A trapped particle with a non-parabolic dispersion

(a) A particle on the line has the energy K + 4x², with ħ = 1 and K = 8p⁶ − 4p⁴, where p is its momentum. Enclose its lowest level among odd states, written 4E₀.
(b) As in (a), with K = 8p⁶ − 36p⁴.

Bounds are rounded outwards (lower ones down, upper ones up). Gaps and percentages come from the rounded numbers as printed.

(a) In momentum space the trap acts as the kinetic energy and K as the potential. Renaming p as x and dividing by 4 gives H = −d²/dx² + V. Here V = 2x⁶ − x⁴. Writing ψ = xf(|x|) makes f a radial function in 3 dimensions, with ∇²f = f″ + 2f′/x and weight x². Below, x stands for |x|.

For real W(x), integrating ‖f′ + Wf‖² by parts gives H = A†A + U, with A = d/dx + W and U = V + div W − W², where div W = W′ + 2W/x (it is enough to treat f that vanish near x = 0). As A†A ≥ 0, E₀ ≥ inf U, and a number lies under U if the difference can be written with no negative term.

With W = ax, U = 2x⁶ − x⁴ − a²x² + 3a, and inf U is largest near a = 1.70. For W = 2x,
  div W = 6 and W² = 4x²
  U = 2x⁶ − x⁴ − 4x² + 6
  U − 3 = 2x⁶ − x⁴ − 4x² + 3 = (x² − 1)²(2x² + 3) ≥ 0
so E₀ ≥ 3.

With W = bx³ + ax, U = (2 − b²)x⁶ − (2ab + 1)x⁴ + (5b − a²)x² + 3a, and inf U is largest near a = 1.43 and b = 0.756. For W = 3x³/4 + 17x/12,
  div W = 15x²/4 + 17/4 and W² = 9x⁶/16 + 17x⁴/8 + 289x²/144
  U = 23x⁶/16 − 25x⁴/8 + 251x²/144 + 17/4
  U − 17/4 = 23x⁶/16 − 25x⁴/8 + 251x²/144 = (23/16)x²(x² − 25/23)² + 37x²/828 ≥ 0
so E₀ ≥ 17/4 = 4.25.

Upper bound. The mean energy of any trial state is at least E₀. The state f = e^(−ax²/2) has ⟨xⁿ⁺²⟩/⟨xⁿ⟩ = (n + 3)/(2a), and kinetic energy 3a/2. So ⟨H⟩ = 3a/2 + 105/(4a³) − 15/(4a²), which has a minimum near a = 2.51, and a = 5/2 gives E₀ ≤ 15/4 + 42/25 − 3/5 = 483/100 = 4.83.

A more flexible state does better. Take f = (1 + 3x²/2)φ with φ = e^(−15x²/8), so that f′/φ = −45x³/8 − 3x/4. Averaging over the normalized φ², ⟨xⁿ⁺²⟩/⟨xⁿ⟩ = 2(n + 3)/15, so ⟨x²⟩ = 2/5, ⟨x⁴⟩ = 4/15, ⟨x⁶⟩ = 56/225, ⟨x⁸⟩ = 112/375 and ⟨x¹⁰⟩ = 2464/5625. Then
  norm = ⟨9x⁴/4 + 3x² + 1⟩ = 3/5 + 6/5 + 1 = 14/5
  kinetic = ⟨2025x⁶/64 + 135x⁴/16 + 9x²/16⟩ = 63/8 + 9/4 + 9/40 = 207/20
  potential = ⟨9x¹⁰/2 + 15x⁸/4 − x⁶ − x⁴⟩ = 1232/625 + 28/25 − 56/225 − 4/15 = 14488/5625
and E₀ ≤ (207/20 + 14488/5625)/(14/5) < 4.62.

So 4.25 ≤ E₀ ≤ 4.62, a gap of 8.0% of the height above the bottom of the well (4.60). Numerically (uncertified) E₀ ≈ 4.564. On the same scale the lower bounds 3.00 and 4.25 miss it by 34% and 6.8%, and the upper bounds 4.83 and 4.62 by 5.8% and 1.2%.

(b) Here V = 2x⁶ − 9x⁴.

With W = ax³, U = (2 − a²)x⁶ − 9x⁴ + 5ax², and inf U is largest near a = 0.270. For W = x³/4,
  div W = 5x²/4 and W² = x⁶/16
  U = 31x⁶/16 − 9x⁴ + 5x²/4
  U + 25 = 31x⁶/16 − 9x⁴ + 5x²/4 + 25 = (x² − 3)²(31x²/16 + 119/64) + (49/64)(x² − 23/7)² ≥ 0
so E₀ ≥ −25.

With W = bx³ + ax, U = (2 − b²)x⁶ − (2ab + 9)x⁴ + (5b − a²)x² + 3a, and inf U is largest near a = −3.51 and b = 1.41. For W = 7x³/5 − 69x/20,
  div W = 7x² − 207/20 and W² = 49x⁶/25 − 483x⁴/50 + 4761x²/400
  U = x⁶/25 + 33x⁴/50 − 1961x²/400 − 207/20
  U + 361/20 = x⁶/25 + 33x⁴/50 − 1961x²/400 + 77/10 = (x² − 3)²(x²/25 + 167/320) + (121/320)(x² − 31/11)² ≥ 0
so E₀ ≥ −361/20 = −18.05.

Upper bound. Take f = φ = x^(25/2) e^(−5x²/2), so that f′/φ = 25/(2x) − 5x. Averaging over the normalized φ², ⟨xⁿ⁺²⟩/⟨xⁿ⟩ = (n + 28)/10, so ⟨1/x²⟩ = 5/13, ⟨x²⟩ = 14/5, ⟨x⁴⟩ = 42/5 and ⟨x⁶⟩ = 672/25. Then
  kinetic = ⟨25x² − 125 + 625/(4x²)⟩ = 70 − 125 + 3125/52 = 265/52
  potential = ⟨2x⁶ − 9x⁴⟩ = 1344/25 − 378/5 = −546/25
and E₀ ≤ 265/52 − 546/25 = −21767/1300 < −16.74.

So −18.05 ≤ E₀ ≤ −16.74, a gap of 14% of the height above the bottom of the well (9.66). Numerically (uncertified) E₀ ≈ −17.345. On the same scale the lower bounds −25.00 and −18.05 miss it by 79% and 7.3%, and the upper by 6.3%.